Vibrational levels v = 0 to 6 of ¹³³Cs⁷⁸Se

The ²Π state of ¹³³Cs⁷⁸Se, not rotating and with electron spin ignored, is modelled in cm⁻¹ on the whole line by

H = −0.3432 d²/dx² + V, V = 12420y² + 100y³ + 1000y⁴ + 800y⁵ + 900y⁶, y = 1 − e⁻ˣ < 1.

Here x = 1(r − 3.265) for a bond length r in Å, and the reduced mass 49.12 u gives the kinetic coefficient K = 0.3432. V was fitted to CCSD(T)/def2-TZVPP energies from 2.97 to 3.66 Å (rms error 0.1 cm⁻¹ about its unrounded minimum) and made to keep a single well outside that range; the rounded numbers define H.

Enclose the eigenvalues E₀ < … < E₆. Could a single Morse curve have these 7 levels? All claims are about this model, not about experiment.

Bounds, including derived ones and any figure marked "at least", are rounded outwards (lower ones down, upper ones up). Unless stated otherwise, widths and differences come from the printed numbers.

A lower bound on E₆ from a trial function needs one on E₇ first. The Morse curve M = 12500(y + 0.0002)² − 2 lies under V, since V − M ≈ 2 − 5y − 80y² + 100y³ + 1000y⁴ + 800y⁵ + 900y⁶ is never negative for y ≤ 1 (Sturm's theorem). Its levels, 131.0224(v + ½) − 0.3432(v + ½)² − 2, are lower bounds by the min–max principle: E₀ ≥ 63.4, E₁ ≥ 193.7, E₂ ≥ 323.4, E₃ ≥ 452.3, E₄ ≥ 580.6, E₅ ≥ 708.2, E₆ ≥ 835.1 and E₇ ≥ 961.3.

As trial functions take φ_v = exp(−(190.34 − v)x − 190.8e⁻ˣ) L_v^(380.68 − 2v)(381.6e⁻ˣ), with L a Laguerre polynomial. They are the eigenfunctions of a Morse curve close to 12494(y + 0.00021)², and their mean energies ε and variances σ² are rational. Kato's inequalities, ε − σ²/(β − ε) ≤ E_v ≤ ε + σ²/(ε − α) for E_(v−1) ≤ α < ε < β ≤ E_(v+1), pass each level's best bound so far to its neighbour. Going down, the first step is 836.314189 − 0.83409/(961.3 − 836.314189) for E₆. Going up from E₀ ≤ 65.22449, the first step is 195.207135 + 0.23139/129.982645 for E₁.

v | ε | σ² | lower | upper
0 | 65.224482 | 0.1007 | 65.22370 | 65.22449
1 | 195.207135 | 0.23139 | 195.20534 | 195.20892
2 | 324.598655 | 0.31916 | 324.59617 | 324.60113
3 | 453.402124 | 0.33932 | 453.39947 | 453.40476
4 | 581.620567 | 0.33730 | 581.61792 | 581.62320
5 | 709.256951 | 0.43454 | 709.25353 | 709.26036
6 | 836.314189 | 0.83409 | 836.30751 | 836.32076

Lehmann's method uses all functions at once: if (H − λ)(H − 961.3) is negative on a j-dimensional space, at least j levels lie between λ and 961.3, and as at most 7 lie below that, E_(7−j) > λ. Take exp(−(184.34 + k)x − 190.8e⁻ˣ) for k = 0, …, N − 1, which span φ₀ to φ₆ at N = 7. With Ritz values from above, the widths for some of the levels, in parts per million of the fundamental (130.0 cm⁻¹), are as follows. The first row is the table above, and the others are taken before rounding. Only the first row's time includes optimizing the exponents.

functions | E₀ | E₁ | E₃ | E₄ | E₅ | E₆ | time
one each | 6.1 | 28 | 41 | 41 | 53 | 100 | 800 ms
N = 7 | <0.001 | <0.001 | 0.16 | 4.0 | 9.5 | 43 | 9 ms
N = 11 | <0.001 | <0.001 | <0.001 | <0.001 | <0.001 | 1.5 | 10 ms
N = 15 | <0.001 | <0.001 | <0.001 | <0.001 | <0.001 | <0.001 | 20 ms

For v = 3 and 4, ε is provably below E_v (by up to 7.6×10⁻⁵), so the mean alone would have been a false upper bound. The best of these enclosures for ¹³³Cs⁷⁸Se, rounded outwards, are:

v | E_v | E_v − 2E_(v−1) + E_(v−2)
0 | [65.22388, 65.22389] | –
1 | [195.20662, 195.20663] | –
2 | [324.59845, 324.59846] | [−0.59093, −0.59089]
3 | [453.40220, 453.40221] | [−0.58810, −0.58806]
4 | [581.62061, 581.62062] | [−0.58536, −0.58532]
5 | [709.25633, 709.25634] | [−0.58271, −0.58267]
6 | [836.31193, 836.31194] | [−0.58014, −0.58010]

A Morse spectrum has equal second differences, so these levels are not one. Extrapolating it from the lowest three gives 15E₂ − 24E₁ + 10E₀ for v = 6. That lies in [836.25643, 836.25692], and is too low by at least 0.055 cm⁻¹.

Gaps and ratios use the printed bounds unless stated. Intermediate decimals and uncertified values are each rounded from full precision.